The lowest energy per electron in the attractive Hubbard model on a chain with four-rings, hexagons and five sites per cell

Spin-½ electrons move on an infinite one-dimensional lattice with sites A, B, C, D and E in each cell. Each cell's bonds, with the far end's cell offset in brackets, are of three types:
  α: A–B, C–E, C–B(1), E–A(1)
  β: A–C
  γ: A–D, D–C(1)
Coordination numbers are 4 for A and C, and 2 for B, D and E.

  H = −Σ_bonds t T_ij + Σ_sites U d_i,

with T_ij = Σ_σ (c†_iσ c_jσ + h.c.), n_i = n_i↑ + n_i↓ and d_i = n_i↑ n_i↓. Here t = 1 and U = −8. What is the least x = x_c for which H + xN ≥ 0 at every electron number N? Then −x_c is the infimum of the energy per electron.

Bounds are rounded outwards (lower ones down, upper ones up), and Lanczos's values of Δ up. Percentages come from the printed bounds.

A lower bound on x_c. A pair of energy Δ shows that x_c ≥ −Δ/2. At wave number k the one-electron levels solve ε⁵ − 7ε³ + (6 cos k)ε² + (4 − 4 cos 2k)ε = 0. Apply 2 c†_A↑ c†_A↓ + c†_B↑ c†_B↓ + 2 c†_C↑ c†_C↓ + c†_D↑ c†_D↓ + c†_E↑ c†_E↓, summed over the cells R with phase exp(ikR) at k = 0, to the empty lattice. Lanczos's recursion from this state has the diagonal elements −8, 0, −16/1399, ≈−0.049365, ≈−0.38034 and squared couplings 140/11, 4197/385, ≈9.9334, ≈9.4917. Numbers marked ≈ are rounded from exact fractions, which the later steps use. Two vectors give Δ = −4 − √(16 + 140/11) ≤ −9.3597, and further ones −9.5199, −9.5414 and −9.5445.
A larger basis has every configuration, up to translation, that H reaches in a few steps from a pair within one site. With 149 of them, the lowest Δ is about −9.546 at k = 0, −9.529 at π/6, −9.482 at π/3, −9.412 at π/2, −9.330 at 2π/3, −9.259 at 5π/6 and −9.231 at π. At k = 0 the proved bounds are:
steps | configurations | x_c is at least
1 | 19 | 4.6806
2 | 45 | 4.7609
3 | 75 | 4.7716
4 | 101 | 4.7726
6 | 149 | 4.7727
Going on to 301 configurations adds nothing at this precision.
One electron at k = 0 has energy at most −3.0000, so x_c ≥ 3, which is no better.

An upper bound. Spread the terms of one cell of H + xN over equivalent places in a cluster operator h, or in several (I, II, …). The whole is then a positive sum of symmetric copies of these, so if the empty state is lowest in each, it is an exact ground state. The table has the least x for which this was proved, with each type of term's total shared equally and with the shares optimized. In equal sharing, each of several clusters counts once for every symmetric copy that it has per cell. The equivalent sites are A ~ C and B ~ E. Sites are named by position, so B1 is site B of cell 1.
row | sites | bonds | equal weights | optimized | excess over 4.7727 | seconds
(a) | A0 C0; A0 B0; A0 D0 | 1β; 1α; 1γ | 6.473 | 5.578 | 17% | 0.1
(b) | A0 C0 D0; C0 E0 B1 | 1β 1γ; 2α | 5.787 | 5.318 | 11% | 0.2
(c) | A0 B0 D0; A0 C0 D0 | 1α 1γ; 1β 1γ | 5.650 | 5.384 | 13% | 0.2
(d) | A0 C0 D0 E0 | 1α 1β 1γ | 5.543 | 5.308 | 11% | <0.1
(e) | A0 B0 C0 D0 | 1α 1β 1γ | 5.878 | 5.139 | 7.7% | 0.1
(f) | A0 C0 D0 E0 B1 | 2α 1β 1γ | 5.332 | 5.175 | 8.4% | 0.1
(g) | D0 A1 C1 E1 B2 | 2α 1β 1γ | 5.712 | 4.998 | 4.7% | 0.2
(h) | A0 C0 D0 E0 A1 B1 | 4α 1β 1γ | 5.377 | 5.041 | 5.6% | 0.4
(i) | C0 E0 A1 B1 C1 D1 | 4α 1β 1γ | 5.641 | 4.906 | 2.8% | 0.5
(j) | A0 C0 D0 E0 A1 B1 C1 | 4α 2β 2γ | 5.058 | 4.932 | 3.3% | 1
(k) | A0 D0 A1 C1 E1 A2 B2 | 4α 1β 2γ | 5.518 | 4.841 | 1.4% | 2
(l) | D0 A1 C1 E1 A2 B2 C2 D2 | 4α 2β 2γ | 5.459 | 4.869 | 2.0% | 5

Row (a), with sites numbered from 1 as listed, has bonds β 12 in I, α 12 in II and γ 12 in III. At x = 5.58, take
  h on I = −T_12 − 8.564(d_1 + d_2)/2 + 5.072(n_1 + n_2)/2.
  h on II = −4 T_12 − 4.958 d_1 − 16 d_2 + 4.059 n_1 + 11.16 n_2.
  h on III = −2 T_12 − 2.478 d_1 − 8 d_2 + 2.029 n_1 + 5.58 n_2.
With 1, 2, … electrons the lowest levels are all positive: about 1.54, 0.001, 2.33, 1.58 on I; 2.26, 0.006, 7.89, 9.48 on II; 1.13, 0.003, 3.94, 4.74 on III. So x_c ≤ 5.58. The table's 5.578 has a separate certificate, not shown, with less rounded coefficients.

Row (b) has bonds β 12, γ 13 in I and α 12 13 in II. At x = 5.32, take
  h on I = −T_12 − 2 T_13 − 10.081 d_1 + 0.389 d_2 − 8 d_3 + 5.96 n_1 + 0.194 n_2 + 5.32 n_3.
  h on II = −4(T_12 + T_13)/2 − 6.308 d_1 − 16(d_2 + d_3)/2 + 4.486 n_1 + 10.64(n_2 + n_3)/2.
The levels are all positive: about 0.002, 0.004, 0.62, 1.28, 4.41, 5.26 on I; 2.04, 0.004, 3.61, 2.64, 7.33, 7.94 on II. So x_c ≤ 5.32. The table's 5.318 has a separate certificate.

Row (g) has bonds α 34 35, β 23, γ 13. At x = 5, take
  h = −4(T_34 + T_35)/2 − T_23 − 2 T_13 + 0.326 d_2 − 16.326 d_3 − 16(d_4 + d_5)/2 − 8 d_1 + 0.136 n_2 + 9.864 n_3 + 10(n_4 + n_5)/2 + 5 n_1.
The levels are all positive: about 0.002, 0.004, 0.34, 0.81, 2.09, 2.50, 3.88, 4.27, 9.28, 10.00. So x_c ≤ 5. The table's 4.998 has a separate certificate.

Row (i) has bonds α 12 14 23 34, β 35, γ 36. At x = 4.91, take
  h = −1.023(T_12 + T_14)/2 − 2.977(T_23 + T_34)/2 − T_35 − 2 T_36 + 0.145 d_1 − 15.193 d_3 − 0.952 d_5 − 16(d_2 + d_4)/2 − 8 d_6 + 0.126 n_1 + 8.938 n_3 + 0.756 n_5 + 9.82(n_2 + n_4)/2 + 4.91 n_6.
The levels are all positive: about 0.003, 0.007, 0.07, 0.21, 0.87, 1.04, 2.48, 2.77, 4.13, 4.54, 8.62, 9.10. So x_c ≤ 4.91. The table's 4.906 has a separate certificate.

Row (k) is best, and equal weights reach only 5.058. Result: 4.7727 ≤ x_c ≤ 4.841. So no larger complex can lie more than 0.0683 per electron below the best of the trial states. The upper bound comes from row (k), by a separate certificate that is not shown.